A trapped particle with a non-parabolic dispersion

(a) A particle on the line has the energy K + 9x², with ħ = 1 and K = 18p⁴ + 36p² − 9|p|/2, where p is its momentum. Enclose its lowest level, written 9E₀.
(b) As in (a), with K = 18p⁴ + 36p² − 9|p|.
(c) As in (a), with K = 18p⁴ + 36p² − 36|p|.

Bounds are rounded outwards (lower ones down, upper ones up). Gaps and percentages come from the rounded numbers as printed.

(a) In momentum space the trap acts as the kinetic energy and K as the potential. Renaming p as x and dividing by 9 gives H = −d²/dx² + V. Here V = 2x⁴ + 4x² − |x|/2. The ground state has no node, so work among even states. By symmetry all formulas are written for x > 0.

For real W(x), integrating ‖ψ′ + Wψ‖² by parts gives H = A†A + U, with A = d/dx + W and U = V + W′ − W² (W(0) = 0 leaves no boundary term). As A†A ≥ 0, E₀ ≥ inf U, and a number lies under U if the difference can be written with no negative term.

With W = ax, U = 2x⁴ + (4 − a²)x² − x/2 + a, and inf U is largest near a = 2.11. For W = 2x,
  W′ = 2 and W² = 4x²
  U = 2x⁴ − x/2 + 2
  U − 11/6 = 2x⁴ − x/2 + 1/6 = x(x − 1/2)²(2x + 2) + (3/2)(x − 1/3)² ≥ 0
so E₀ ≥ 11/6 > 1.833.

With W = bx² + ax, U = (2 − b²)x⁴ − 2abx³ + (4 − a²)x² + (2b − 1/2)x + a, and inf U is largest near a = 2.04 and b = 0.409. For W = 2x²/5 + 41x/20,
  W′ = 4x/5 + 41/20 and W² = 4x⁴/25 + 41x³/25 + 1681x²/400
  U = 46x⁴/25 − 41x³/25 − 81x²/400 + 3x/10 + 41/20
  U − 203/100 = (x − 2/3)²(46x²/25 + 81x/100 + 9/200) + x³/300 + 53x²/3600 ≥ 0
so E₀ ≥ 203/100 = 2.03.

Upper bound. The mean energy of any trial state is at least E₀. The state ψ = e^(−a²x²/2) has ⟨xⁿ⁺²⟩/⟨xⁿ⟩ = (n + 1)/(2a²) and ⟨x⟩ = 1/(√π·a), and kinetic energy a²/2. So ⟨H⟩ = a²/2 + 3/(2a⁴) + 2/a² − 1/(2√π·a), which has a minimum near a = 1.57, and a = 8/5 gives E₀ ≤ 32/25 + 1875/8192 + 25/32 − 5/(16√π) < 2.114.

So 2.030 ≤ E₀ ≤ 2.114, a gap of 4.0% of the zero-point energy (2.12). Numerically (uncertified) E₀ ≈ 2.1027. On the same scale the lower bounds 1.833 and 2.030 miss it by 13% and 3.4%, and the upper by 0.53%.

(b) Here V = 2x⁴ + 4x² − |x|.

With W = ax, U = 2x⁴ + (4 − a²)x² − x + a, and inf U is largest near a = 2.00. For W = 2x,
  W′ = 2 and W² = 4x²
  U = 2x⁴ − x + 2
  U − 13/8 = 2x⁴ − x + 3/8 = (x − 1/2)²(2x² + 2x + 3/2) ≥ 0
so E₀ ≥ 13/8 = 1.625.

With W = bx² + ax, U = (2 − b²)x⁴ − 2abx³ + (4 − a²)x² + (2b − 1)x + a, and inf U is largest near a = 1.88 and b = 0.547. For W = 9x²/16 + 15x/8,
  W′ = 9x/8 + 15/8 and W² = 81x⁴/256 + 135x³/64 + 225x²/64
  U = 431x⁴/256 − 135x³/64 + 31x²/64 + x/8 + 15/8
  U − 15/8 = 431x⁴/256 − 135x³/64 + 31x²/64 + x/8 = x(x − 7/10)²(431x/256 + 317/1280) + 157x²/25600 + 467x/128000 ≥ 0
so E₀ ≥ 15/8 = 1.875.

Upper bound. The state ψ = e^(−a²x²/2) has ⟨xⁿ⁺²⟩/⟨xⁿ⟩ = (n + 1)/(2a²) and ⟨x⟩ = 1/(√π·a), and kinetic energy a²/2. So ⟨H⟩ = a²/2 + 3/(2a⁴) + 2/a² − 1/(√π·a), which has a minimum near a = 1.54, and a = 3/2 gives E₀ ≤ 9/8 + 8/27 + 8/9 − 2/(3√π) < 1.935.

So 1.875 ≤ E₀ ≤ 1.935, a gap of 3.0% of the zero-point energy (1.98). Numerically (uncertified) E₀ ≈ 1.9183. On the same scale the lower bounds 1.625 and 1.875 miss it by 15% and 2.2%, and the upper by 0.84%.

(c) Here V = 2x⁴ + 4x² − 4|x|.

With W = ax, U = 2x⁴ + (4 − a²)x² − 4x + a, and inf U is largest near a = 1.42. For W = 3x/2,
  W′ = 3/2 and W² = 9x²/4
  U = 2x⁴ + 7x²/4 − 4x + 3/2
  U + 1/9 = 2x⁴ + 7x²/4 − 4x + 29/18 = (x − 1/2)²(2x² + 2x + 1) + (9/4)(x − 7/9)² ≥ 0
so E₀ ≥ −1/9 > −0.112.

With W = bx² + ax, U = (2 − b²)x⁴ − 2abx³ + (4 − a²)x² + (2b − 4)x + a, and inf U is largest near a = 0.948 and b = 1.20. For W = 6x²/5 + 14x/15,
  W′ = 12x/5 + 14/15 and W² = 36x⁴/25 + 56x³/25 + 196x²/225
  U = 14x⁴/25 − 56x³/25 + 704x²/225 − 8x/5 + 14/15
  U − 33/50 = (14/25)(x² − 2x + 2/3)² + (32/225)(x − 3/8)² + 1/225 ≥ 0
so E₀ ≥ 33/50 = 0.66.

Upper bound. The state ψ = e^(−a²x²/2) has ⟨xⁿ⁺²⟩/⟨xⁿ⟩ = (n + 1)/(2a²) and ⟨x⟩ = 1/(√π·a), and kinetic energy a²/2. So ⟨H⟩ = a²/2 + 3/(2a⁴) + 2/a² − 4/(√π·a), which has a minimum near a = 1.40, and a = 4/3 gives E₀ ≤ 8/9 + 243/512 + 9/8 − 3/√π < 0.796.

So 0.660 ≤ E₀ ≤ 0.796, a gap of 8.3% of the zero-point energy (1.64). Numerically (uncertified) E₀ ≈ 0.7323. On the same scale the lower bounds −0.112 and 0.660 miss it by 51% and 4.4%, and the upper by 3.9%.